The best shape of cluster for the ionic Hubbard model on the square lattice of staggered dimers at n = 1

Spin-½ electrons move on an infinite two-dimensional lattice with sites A and B in each cell. Each cell's bonds, with the far end's cell offset in brackets, are of three types:
  α (dimers): A–B, with t = 1
  β (between dimers): B–A(1,0), B–A(0,1), with t = 0.5
  γ (between dimers): B–A(1,1), with t = 0.5
Each site has four bonds.

  H = −Σ_bonds t T_ij + Σ_sites [(U/2) q_i² + ε q_i],

with T_ij = Σ_σ (c†_iσ c_jσ + h.c.) and q_i = n_i − 1. Here U = 16; ε = −1 on A; ε = 1 on B. There is n = 1 electron per site, and e is the ground-state energy per site.

Which of these clusters of six sites gives the highest lower bound on e? Sites are named by position, so B10 is site B of cell (1,0).
  (a) B00 A11 B11 B12 A22 A23
  (b) B00 A01 B10 A11 A20 B20
  (c) B01 B02 B10 A11 A12 B12
  (d) A00 B00 A11 B11 A12 A22
  (e) A00 B00 B01 A11 B11 A22
  (f) A00 B00 A01 A10 A11 B11
  (g) A00 B00 A01 B01 A11 B11
  (h) B00 A01 B01 A11 B11 A12
  (i) B00 A01 B01 A10 B10 A11

Bounds are rounded outwards (lower ones down, upper ones up). Gaps come from the printed numbers.

Averaging a ground state over the lattice's symmetries keeps its energy and gives equivalent terms equal means. So if a cluster operator h has the same total coefficient, for each type of term, as one cell of H − μ Σ q_i, then 2e = ⟨h⟩, which is at least the lowest level λ of h over all sectors of particle number and Sᶻ. Each bound has its own best μ, and a cluster's means refer to a mixture of the lowest states of h with the right density. A cell has one α bond, two β bonds and one γ bond, so with the sites numbered as listed, equal weights are:
cluster | bonds | shape | weight of a bond (α, β, γ) | of a site (A, B)
(a) | α 23, β 45, γ 12 35 46 | path | 1, 2, 1/3 | 1/3, 1/3
(b) | α 56, β 12 34 35, γ 14 | path | 1, 2/3, 1 | 1/3, 1/3
(c) | α 56, β 14 25 34, γ 15 | tree | 1, 2/3, 1 | 1/2, 1/4
(d) | α 12 34, β 45, γ 23 46 | tree | 1/2, 2, 1/2 | 1/4, 1/2
(e) | α 12 45, β 34, γ 24 56 | tree | 1/2, 2, 1/2 | 1/3, 1/3
(f) | α 12 56, β 23 24, γ 25 | tree | 1/2, 1, 1 | 1/4, 1/2
(g) | α 12 34 56, β 23 45, γ 25 | 4-ring, two dangling sites | 1/3, 1, 1 | 1/3, 1/3
(h) | α 23 45, β 12 34 56, γ 14 36 | two 4-rings | 1/2, 2/3, 1/2 | 1/3, 1/3
(i) | α 23 45, β 12 14 36 56, γ 16 | two 4-rings | 1/2, 1/2, 1 | 1/3, 1/3

Upper bounds come from trial states. Uncorrelated sites, filled at random so as to minimize just the on-site terms, have energy 0. A Hartree–Fock state (local spins up to 0.49, hardly any net spin) gives e ≤ −0.1102. Separate strips holding 7/8 of the bonds, in matrix-product states of bond dimension 120, give e ≤ −0.1467. A gap is the distance from a lower bound to −0.1467, relative to the energy 0.1467 gained over the uncorrelated sites.

Each bound is at its best μ. N lists the particle numbers in one optimal mixture, with uncertified probabilities.
cluster | equal weights | optimized weights | gap | N | seconds
(a) | −0.6823 | −0.4868 | 232% | 6 | 0.5
(b) | −0.4800 | −0.3444 | 135% | 5 (0.01), 6 (0.98), 7 (0.01) | 0.5
(c) | −0.3959 | −0.2682 | 83% | 6 (0.996), others (0.004) | 0.4
(d) | −0.4237 | −0.2659 | 81% | 6 (0.99), 7 (0.01) | 0.6
(e) | −0.4867 | −0.2658 | 81% | 5 (0.03), 6 (0.94), 7 (0.03) | 1
(f) | −0.2744 | −0.1991 | 36% | 5 (0.01), 6 (0.98), 7 (0.01) | 0.4
(g) | −0.2674 | −0.2027 | 38% | 6 | 0.5
(h) | −0.2519 | −0.1990 | 36% | 6 | 0.8
(i) | −0.2995 | −0.2995 | 104% | 6 | 0.1

Cluster (h) is best either way. Reweighting helps (e) most, by 0.2209.

The weights of (a), at μ = 0, round to
  h = −T_23 − T_45 − 0.11 T_12 − 0.28 T_35 − 0.11 T_46 + 3.42 q_2² + 4.58 q_5² + 4.57 q_3² + 3.43 q_4² − 0.44 q_2 − 0.56 q_5 + 0.56 q_3 + 0.44 q_4.
With 0, 1, 2, … electrons the lowest levels are about 16.00, 10.40, 5.49, 2.08, −0.973, −0.974, −0.974, −0.974, −0.973, 2.08, 5.49, 10.41, 16.00. The proved minimum gives e ≥ −0.9739/2 ≥ −0.4870. A separate certificate, not shown, has less rounded coefficients, and its own minimum over all particle numbers gives −0.4868.

For (h), at μ = 0.08, h is the sum over rows of the coefficient times the average of the operators.
operators | equal share | mean at equal shares (uncertified) | optimized coefficient, rounded
T_ij on α bonds, total −1:
  T_23 | 1/2 | 0.60 | −0.5
  T_45 | 1/2 | 0.60 | −0.5
T_ij on β bonds, total −1:
  T_12 | 1/3 | 0.30 | −0.07
  T_34 | 1/3 | 0.21 | −0.85
  T_56 | 1/3 | 0.30 | −0.08
T_ij on γ bonds, total −0.5:
  T_14 | 1/2 | 0.20 | −0.25
  T_36 | 1/2 | 0.20 | −0.25
q_i² on A, total 8:
  q_2² | 1/3 | 0.04 | 0.98
  q_4² | 1/3 | 0.04 | 6.92
  q_6² | 1/3 | 0.01 | 0.1
q_i² on B, total 8:
  q_1² | 1/3 | 0.01 | 0.04
  q_3² | 1/3 | 0.04 | 6.91
  q_5² | 1/3 | 0.04 | 1.05
q_i on A, total −1.08:
  q_2 | 1/3 | 0.01 | −0.16
  q_4 | 1/3 | 0.01 | −0.88
  q_6 | 1/3 | 0.003 | −0.04
q_i on B, total 0.92:
  q_1 | 1/3 | −0.003 | −0.02
  q_3 | 1/3 | −0.01 | 0.82
  q_5 | 1/3 | −0.01 | 0.12
The levels are about 16.16, 7.97, 1.95, 0.81, −0.18, −0.32, −0.398, −0.367, −0.30, 0.58, 1.75, 7.71, 15.84. The proved minimum gives e ≥ −0.3981/2 ≥ −0.1991. A separate certificate with less rounded coefficients gives −0.1990. Equal weights let ⟨T_56⟩ exceed ⟨T_34⟩ by 0.09, and the optimum brings both to about 0.33.

The gap 0.0523 of (h) splits among the terms of H by the difference of their uncertified means:
term | coefficient per site | mean in the bound | in the best trial state | part of the gap
T_ij on α bonds | −0.5 | 0.3774 | 0.4829 | −0.053
T_ij on β bonds | −0.5 | 0.3314 | 0.0584 | 0.137
T_ij on γ bonds | −0.25 | 0.1594 | 0.0738 | 0.021
q_i² on A | 4 | 0.0251 | 0.0183 | −0.027
q_i² on B | 4 | 0.0252 | 0.0183 | −0.028
q_i on A | −0.5 | 0.0059 | 0.0044 | 0.001
q_i on B | 0.5 | −0.0059 | −0.0044 | 0.001

Two shapes can share H, each adding its own λ. Pairing (h) with (f) gives −0.1858, and pairing it with (a), (b), (c), (d), (e), (g) or (i) gains nothing at this precision.

Result: −0.1858 ≤ e ≤ −0.1467, a gap of 27%. The lower bound comes from pairing (h) with (f), by a separate certificate that is not shown. The best mean-field energy found, −0.1102, is too high by 0.0365 to 0.0756.

With U set to zero, the optimized bounds become (a) −2.2719, (b) −2.0476, (c) −1.8028, (d) −1.8028, (e) −1.8028, (f) −1.6584, (g) −1.7480, (h) −1.7471 and (i) −1.8807, so now (f) is best.